Frustrating spins 1 on an 8-site fragment of the triangular lattice

All 8 sites have spin s = 1. H = Σ J Sᵢ·Sⱼ over 13 bonds:
J = 2 on 1–2, 1–4, 3–5, 4–5, 5–7, 6–8, 7–8
J = 1 on 2–5, 5–6
J = x on 2–3, 2–4, 3–6, 6–7
As x rises from 0, bound the first point x* at which the ground state's total spin changes.

Bounds are rounded outwards (lower ones down, upper ones up), and the intercepts and slopes of the states' lines are rounded up. Percentages come from the printed bounds.

Write H = A + xB. For x ≤ 0, Lieb–Mattis applies to the sublattices {1,5,8} and {2,3,4,6,7}, of spins 3×1 = 3 and 5×1 = 5, so S = 2. Let E be the lowest energy with S = 2, and F that of the other 8 sectors. Certified diagonalization (<0.1 s) gives, at x = 0:
S | multiplets | energy ≥ | slope ⟨B⟩ ≤
0 | 91 | −17.322 | −0.379
1 | 232 | −19.225 | 2.522
2 | 280 | −21.077 | 3.681
3 | 238 | −17.904 | 3.740
4 | 154 | −13.999 | 3.767
5 | 76 | −8.781 | 3.873
The 3 sectors left out have energy ≥ −2.709.

Split B into solvable pieces, with S(…) summing spins:
  S₂·S(3,4) ≥ −1×(2 + 1) = −3; likewise S₆·S(3,7)
So B ≥ −2×3 = −6. By Weyl, F ≥ −19.225 − 6x while E's state at x = 0 gives E ≤ −21.076 + 3.681x, so x* ≥ 1.851/9.681 ≥ 0.191.

E and F are concave, so they lie above their chords and below their states' lines ⟨A⟩ + x⟨B⟩. The spin holds while one of E's lines is under F's chords, and has changed once one of F's lines is under E's chords. A coarse scan first finds the spin changed at x = 1, so start there.
x = 1: E ≥ −17.669 with line −20.399 + 2.732x, and F ≥ −18.802 (S = 0) with line −16.732 − 2.069x.
  −21.076 + 3.681x minus F's chord is −1.851 at 0 and 1.407 at 1, so x* ≥ 1×1.851/3.258 ≥ 0.56.
  −16.732 − 2.069x minus E's chord is 4.345 at 0 and −1.132 at 1, so x* ≤ 1×4.345/5.477 ≤ 0.80.
x = 0.7: E ≥ −18.594 with line −20.92 + 3.325x, and F ≥ −18.755 (S = 1) with line −18.953 + 0.285x.
  −20.92 + 3.325x minus F's chord is −1.695 at 0 and 0.1625 at 0.7, so x* ≥ 0.7×1.695/1.8575 ≥ 0.638.
  −18.953 + 0.285x minus E's chord is 2.124 at 0 and −0.1595 at 0.7, so x* ≤ 0.7×2.124/2.2835 ≤ 0.652.
x = 0.645: E ≥ −18.7777 with line −20.9576 + 3.3798x, and F ≥ −18.7717 (S = 1) with line −18.9802 + 0.3235x.
  [0, 0.645] is safe: at worst, at 0.645, −18.777 < −18.772.
  −20.9576 + 3.3798x minus F's chord is −0.005929 at 0.645 and 0.16326 at 0.7, so x* ≥ 0.645 + 0.055×0.005929/0.169189 ≥ 0.6469.
  −18.9802 + 0.3235x minus E's chord is 0.0061575 at 0.645 and −0.15975 at 0.7, so x* ≤ 0.645 + 0.055×0.0061575/0.1659075 ≤ 0.6471.

So 0.6469 ≤ x* ≤ 0.6471. The width is 0.031% of the lower end, and Weyl's bound reached 30% of that end. To first order in x, S = 0 would cross at (−17.322 + 21.077)/(3.681 + 0.379) ≈ 0.925. Classical spins start to cant near 0.575. Further diagonalization finds a ground state with S = 1 at x = 0.649; S = 0 at x = 1, 1.5 and 2; S = 1 at x = 3; S = 2 at x = 5 and 10.